Entropy of a five-state model with exclusions on the square lattice

Each site of the infinite square lattice is in one of the states a, b, c, d, e. Nearest neighbours may not form the pairs ae, bc, bd, cd, ce or dd, in either order. All allowed configurations have weight 1. Bound κ = lim Z^(1/N), where Z sums these weights on a rectangle of N sites with free boundaries. The entropy per site is ln κ.

Bounds are rounded outwards (lower ones down, upper ones up), and the gaps between them come from the printed numbers.

Let λₙ and μₙ be the growth factors of Z per row on an open strip and on a cylinder, with rows of n sites. Building Z column by column instead uses a matrix S that is symmetric, because the weights are mirror symmetric. Rayleigh's principle for S, with half of a strip as trial vector, gives κ^(n−m) ≥ λₙ/λₘ for odd m < n, and tr Sⁿ gives κⁿ ≤ μₙ for even n (Calkin–Wilf).

Each growth factor is the top eigenvalue of a transfer matrix T. Rows equivalent under spatial symmetry form one class. Entry (i, j) sums the weights of all rows of class j that can follow one of class i. Rows that are forbidden, or that nothing can follow, are left out.

Strip of 1, on a, b, c, d, e: T = [1 1 1 1 0; 1 1 0 0 1; 1 0 1 0 0; 1 0 0 0 1; 0 1 0 1 1] maps (51, 45, 26, 30, 38) to (152, 134, 77, 89, 113), so 77/26 ≤ λ₁ ≤ 152/51. Numerically, λ₁ ≈ 2.9752.
Strip of 2, on aa, ab, ac, ad, bb, be, cc, de, ee: T = [1 2 2 2 1 0 1 0 0; 1 2 1 1 1 1 0 1 0; 1 1 2 1 0 0 1 0 0; 1 1 1 1 0 1 0 1 0; 1 2 0 0 1 2 0 0 1; 0 1 0 1 1 2 0 1 1; 1 0 2 0 0 0 1 0 0; 0 1 0 1 0 1 0 1 1; 0 0 0 0 1 2 0 2 1] maps (33, 31, 21, 22, 29, 25, 13, 17, 20) to (223, 209, 141, 149, 194, 169, 88, 115, 133), so 133/20 ≤ λ₂ ≤ 149/22. Numerically, λ₂ ≈ 6.7399. Closing it changes nothing, so μ₂ = λ₂.
Cylinder of 3, on aaa, aab, aac, aad, abb, acc, bbb, bbe, bee, ccc, dee, eee: T = [1 3 3 3 3 3 1 0 0 1 0 0; 1 3 2 2 3 1 1 1 0 0 0 0; 1 2 3 2 1 3 0 0 0 1 0 0; 1 2 2 2 1 1 0 1 0 0 0 0; 1 3 1 1 3 0 1 2 1 0 1 0; 1 1 3 1 0 3 0 0 0 1 0 0; 1 3 0 0 3 0 1 3 3 0 0 1; 0 1 0 1 2 0 1 3 3 0 1 1; 0 0 0 0 1 0 1 3 3 0 2 1; 1 0 3 0 0 3 0 0 0 1 0 0; 0 0 0 0 1 0 0 1 2 0 2 1; 0 0 0 0 0 0 1 3 3 0 3 1] maps (45, 38, 31, 26, 36, 23, 38, 28, 21, 18, 12, 19) to (563, 470, 389, 322, 451, 289, 471, 352, 264, 225, 149, 240), so 470/38 ≤ μ₃ ≤ 240/19. Numerically, μ₃ ≈ 12.487.

Each eigenvalue lies between a Rayleigh quotient and the largest ratio (Tv)ᵢ/vᵢ of a positive vector (Collatz–Wielandt), and what follows uses those enclosures unrounded, or the exact values. The table takes the best m, and gives the least gap so far in ln κ over the entropy, Δ ≈ 0.838 per site. The time at n = 5 includes finding μ₅.
n | m | κ ≥ | κ ≤ | gap/Δ | time
2 | 1 | 2.2653 | 2.5962 | 16% | <0.01 s
3 | 1 | 2.2823 | – | 15% | <0.01 s
4 | 3 | 2.3060 | 2.3522 | 2.4% | 0.01 s
5 | 3 | 2.3073 | – | 2.3% | 0.07 s
6 | 5 | 2.3096 | 2.3215 | 0.61% | 0.5 s
7 | 5 | 2.3098 | – | 0.60% | 0.8 s
8 | 7 | 2.3103 | 2.3143 | 0.21% | 15 s

The trial vector may also weight the states a, b, c, d, e along each side of the strip: (9, 8, 6, 6, 6) lifts √(λ₃/λ₁) from 2.2823 to 2.3082, and (9, 8, 7, 6, 7) lifts √(λ₅/λ₃) from 2.3073 to 2.3107.

Altogether 2.3107 ≤ κ ≤ 2.3143, so 0.8375 ≤ ln κ ≤ 0.8392. With activities exp(∓0.1) for state a, μ₈ gives κ ≤ 2.2333 and κ ≤ 2.4359. By convexity, with κ ≥ 2.3107, its share ρ of the sites obeys 0.34 ≤ ρ ≤ 0.53.